Critical couplings of the finite-range well 1 + 4r⁴, from Birman–Schwinger traces

In the continuum in three dimensions, H = −∇² − g v(r) (ħ = 1, mass ½), with v(r) = 1 + 4r⁴ for r < 1 and v = 0 beyond. Bound states with ℓ = 0 appear at couplings g₁ < g₂ < …. Bound the first two from the sums Tₙ = Σⱼ gⱼ⁻ⁿ, then repeat for ℓ = 1 and for ℓ = 2.

Bounds are rounded outwards (lower ones down, upper ones up). Percentages come from the printed numbers.

At zero energy the radial function is f, with f″ + 2f′/r = −g v f and f(0) = 1. It joins 1/r at r = 1 when the Jost function D(g) = f(1) + f′(1) vanishes. In f = Σ(−g)ⁿfₙ, with f₀ = 1, the step from v fₙ to fₙ₊₁ turns r^p into r^(p+2)/((p + 2)(p + 3)). With D = Σ(−g)ⁿdₙ, so that dₙ₊₁ = ∫₀¹ r v fₙ dr:

v f₀ = 1 + 4r⁴
f₁ = r²/6 + 2r⁶/21
d₁ = 1/2 + 2/3 = 7/6 ≈ 1.166667
v f₁ = r²/6 + 16r⁶/21 + 8r¹⁰/21
f₂ = r⁴/120 + 2r⁸/189 + 2r¹²/819
d₂ = 1/24 + 2/21 + 2/63 = 85/504 ≈ 0.1686508
v f₂ = r⁴/120 + 83r⁸/1890 + 110r¹²/2457 + 8r¹⁶/819
f₃ = r⁶/5040 + 83r¹⁰/207900 + 11r¹⁴/51597 + 4r¹⁸/140049
d₃ = 1/720 + 83/18900 + 55/17199 + 4/7371 = 196501/20638800 ≈ 0.009520951
d₄ ≈ 0.0002861668

Decimals are shown rounded, and later steps use unrounded values. D is the determinant Π(1 − g/gⱼ) of a positive kernel, so T₁ = d₁, T₂ = d₁T₁ − 2d₂, and so on by Newton's identities:

T₂ = 49/36 − 85/252 = 43/42 ≈ 1.0238095
T₃ = 43/36 − 85/432 + 196501/6879600 = 16343/15925 ≈ 1.0262480
T₄ = 16343/13650 − 3655/21168 + 196501/17690400 − 4232171/3697293600 ≈ 1.0345862

Positivity means Tₙ^(−1/n) < g₁ < Tₙ₋₁/Tₙ. By Bonferroni's inequalities, the first zero of D cut off at order n is a lower bound for odd n and an upper one for even n. A validated node count gives 0.99154329 < g₁ < 0.99154330, and brackets give each printed bound's relative error, from the middle of that interval.

n | Tₙ^(−1/n) | Tₙ₋₁/Tₙ | zero at order n
1 | 0.857 (14%) | none | 0.857 (14%)
2 | 0.9883 (0.33%) | 1.140 (15%) | 1.003 (1.2%)
3 | 0.99140 (0.014%) | 0.9977 (0.62%) | 0.99122 (0.033%)
4 | 0.9915356 (0.00078%) | 0.99195 (0.041%) | 0.9915492 (0.00060%)

Four traces also define a 2×2 Ritz problem, (T₁ − gT₂)(T₃ − gT₄) = (T₂ − gT₃)², or g² − 25.90825g + 24.70986 = 0. Its roots G₁ ≈ 0.991705 and G₂ ≈ 24.917 give g₁ ≤ 0.99171, 2.4 times closer than T₃/T₄, and g₂ ≤ 25.0. Taking G₂⁻⁴ ≈ 2.59×10⁻⁶ out of T₄ raises that trace's bound from 0.9915356 to g₁ ≥ 0.9915362, which removes 7.8% of its error. Taking G₁⁻² ≈ 1.0168 out of T₂ gives g₂ ≥ 11.9, which is 11% below the node count's g₂ ≈ 13.365.

For ℓ = 1, the divisor is (p + 2)(p + 5) and D = f(1) + f′(1)/3:
v f₀ = 1 + 4r⁴
f₁ = r²/10 + 2r⁶/27
d₁ = 1/6 + 2/9 = 7/18 ≈ 0.3888889
v f₁ = r²/10 + 64r⁶/135 + 8r¹⁰/27
f₂ = r⁴/280 + 8r⁸/1485 + 2r¹²/1215
d₂ = 1/120 + 8/405 + 2/243 = 353/9720 ≈ 0.03631687
v f₂ = r⁴/280 + 409r⁸/20790 + 62r¹²/2673 + 8r¹⁶/1215
f₃ = r⁶/15120 + 409r¹⁰/2702700 + 31r¹⁴/318087 + 4r¹⁸/229635
d₃ = 1/5040 + 409/623700 + 31/56133 + 4/32805 = 308851/202078800 ≈ 0.001528369
d₄ ≈ 0.00003670439
T₂ = 49/324 − 353/4860 = 191/2430 ≈ 0.07860082
T₃ = 1337/43740 − 2471/174960 + 308851/67359600 = 88531/4209975 ≈ 0.02102887
T₄ ≈ 0.008177892 − 0.002854536 + 0.0005943658 − 0.0001468176 ≈ 0.005770904
Then g² − 51.94319g + 175.6580 = 0, so 3.62821 ≤ g₁ ≤ 3.6363 and, from T₂, 18.3 ≤ g₂ ≤ 48.4.

For ℓ = 2, the divisor is (p + 2)(p + 7) and D = f(1) + f′(1)/5:
v f₀ = 1 + 4r⁴
f₁ = r²/14 + 2r⁶/33
d₁ = 1/10 + 2/15 = 7/30 ≈ 0.2333333
v f₁ = r²/14 + 80r⁶/231 + 8r¹⁰/33
f₂ = r⁴/504 + 10r⁸/3003 + 2r¹²/1683
d₂ = 1/280 + 2/231 + 2/495 = 41/2520 ≈ 0.01626984
v f₂ = r⁴/504 + 29r⁸/2574 + 202r¹²/13923 + 8r¹⁶/1683
f₃ = r⁶/33264 + 29r¹⁰/386100 + 101r¹⁴/1851759 + 4r¹⁸/348381
d₃ = 1/15120 + 29/128700 + 101/487305 + 4/75735 ≈ 0.0005515459
d₄ ≈ 0.00001112410
T₂ = 49/900 − 41/1260 = 23/1050 ≈ 0.02190476
T₃ = 23/4500 − 41/10800 + 2128667/1286485200 = 397933/134008875 ≈ 0.002969453
T₄ ≈ 0.0006928723 − 0.0003563870 + 0.0001286940 − 0.00004449641 ≈ 0.0004206829
Then g² − 83.34593g + 536.2401 = 0, so 6.9826 ≤ g₁ ≤ 7.027 and, from T₂, 24.6 ≤ g₂ ≤ 76.4.

In these two cases node counts give g₁ ≈ 3.62888 and 6.9873, and g₂ ≈ 21.995 and 30.962, so g₂/g₁ goes from 13.5 to 6.06 and 4.43. Bargmann's 1/T₁ now falls short of g₁ by 29% and 39%, and T₂^(−1/2) by 1.7% and 3.3%. Since 7.027 < 11.9, the first ℓ = 2 level binds before the second ℓ = 0 level.